Zero-range trimers of two identical ¹⁷⁴Yb bosons and one ¹⁶¹Dy atom

Two identical ¹⁷⁴Yb bosons and one ¹⁶¹Dy atom are at rest in the continuum, with orbital angular momentum L = 0. Units are such that ħ²/2m = 161/174 and 1. The ¹⁷⁴Yb–¹⁶¹Dy pairs alone have zero-range s-wave forces, which act only while the third particle's wave number q is below Λ = 1. The scattering length is a = −30, −100, −1000, ∞, 5000, 100 or 40. Enclose the trimers' energies E = −B.

Bounds and ranges are rounded outwards (lower ends down, upper ends up), with λ rounded up. Percentage excesses and successive ratios come from the printed bounds.

Counting levels. Below the dimer threshold, the number of levels under −B equals the number of eigenvalues above 1 of the Skorniakov–Ter-Martirosian kernel K(q, q′) on 0 < q < Λ (Birman–Schwinger). With k = ħ²/2m, a pair ij and its spectator l have kinetic energy κp² + νq², where κ = kᵢ + kⱼ and ν = kₗ + kᵢkⱼ/κ, and d(q) is the pair's inverse scattering amplitude. Passing a particle k from a pair κ to a pair κ′ contributes w/(π sin φ) times the Legendre function Q₀(z) = artanh(1/z), where sin φ = k/√(κκ′) and w counts the exchanges:
¹⁷⁴Yb–¹⁶¹Dy has κ = 335/174 and ν ≈ 1.406, so d(q) = √(0.7302q² + 0.5194B) − 1/a;
w = 1 and sin φ ≈ 0.5194 give K ≈ 0.6128 Q₀[((335/174)q² + (335/174)q′² + B)/(2qq′)]/√(d(q) d(q′)).
These decimals are rounded, and everything is calculated from the unrounded κ, ν and sin φ.

Scale invariance. At B = 1/a = 0 and without the cut-off, K multiplies q^(is − 1/2) by 2w sinh(φs)/[s sin 2φ cosh(πs/2)]. At s = 0 and φ ≈ 0.54615 this becomes 2wφ/sin 2φ, which is at most λ = 1.231. It falls to 1 at s₀ ∈ [0.43449, 0.43450], so when every a is infinite there is an Efimov tower, with energy ratios tending to exp(2π/s₀) ≈ 1.9×10⁶. Since Q₀ is positive and falls as B grows, Schur's test rules out levels below −B if d(q) ≥ λq√(ν/κ) for all q < Λ. Take a = ∞. The worst q is Λ, so B ≤ κ(λΛ√(ν/κ) + 1/a)² − νΛ² ≤ 0.725.

Sharper tests. A trace of K² or K⁴ below 1 also excludes levels. For two-sided bounds, K is interpolated at n Gauss points on each of about 12 panels (more at shallower depths). Analyticity bounds the error in the Hilbert–Schmidt norm by a δ ∝ 3⁻ⁿ, and no eigenvalue moves by more. For the lowest level:
test | B ≥ | B ≤ | its excess over the best lower bound | time
Schur's test | – | 0.725 | 3.5×10⁶% | <0.01 s
tr K² < 1 | – | 0.000497 | 2285% | 0.03 s
tr K⁴ < 1 | – | 5.15×10⁻⁵ | 147% | 0.05 s
n = 7, δ ≈ 0.17 | – | 0.00351 | 16746% | 0.04 s
n = 10, δ ≈ 0.0065 | 1.5×10⁻⁵ | 2.9×10⁻⁵ | 39% | 0.07 s
n = 14, δ ≈ 8.0×10⁻⁵ | 2.075×10⁻⁵ | 2.092×10⁻⁵ | 0.40% | 0.1 s
n = 19, δ ≈ 3.3×10⁻⁷ | 2.08363×10⁻⁵ | 2.08375×10⁻⁵ | 0.0058% | 0.2 s
At that level K's largest eigenvalues in size are about 1.000, 0.602, 0.321, 0.166 and 0.086; all but the 1 are slack in the traces. As the depth below threshold shrinks, the three highest eigenvalues rise (uncertified; the trace runs over all, unrounded):
depth | first | second | third | tr K²
0.002 | 0.8094 | 0.3281 | 0.1208 | 0.7797
0.0002 | 0.9252 | 0.4770 | 0.2187 | 1.144
2×10⁻⁵ | 1.001 | 0.6037 | 0.3224 | 1.509
2×10⁻⁶ | 1.053 | 0.7074 | 0.4224 | 1.875
2×10⁻⁷ | 1.089 | 0.7908 | 0.5142 | 2.241
2×10⁻⁹ | 1.136 | 0.9119 | 0.6679 | 2.972
2×10⁻¹¹ | 1.163 | 0.9917 | 0.7845 | 3.703

The spectrum, with n = 19 (14 for the last column) and up to five levels. Depths are measured from the threshold.
a | threshold B | depths of the levels | any other is shallower than
−30 | 0 | none found | 1×10⁻¹¹
−100 | 0 | none found | 1×10⁻¹¹
−1000 | 0 | [6.972×10⁻⁷, 6.977×10⁻⁷] | 1×10⁻¹¹
∞ | 0 | [2.0836×10⁻⁵, 2.0838×10⁻⁵]; [1.0925×10⁻¹¹, 1.0928×10⁻¹¹] | 1×10⁻¹¹
5000 | 7.701×10⁻⁸ | [2.634×10⁻⁵, 2.635×10⁻⁵]; [1.606×10⁻⁸, 1.608×10⁻⁸] | 1×10⁻¹¹
100 | 0.0001925 | [0.0004976, 0.0004977] | 2×10⁻⁸
40 | 0.001203 | [0.001613, 0.001614] | 1×10⁻⁷
At a = ∞ successive ratios lie in [1.906×10⁶, 1.908×10⁶], against the limit of about 1.9×10⁶. At a = −1000 the trimer is Borromean, as no pair binds.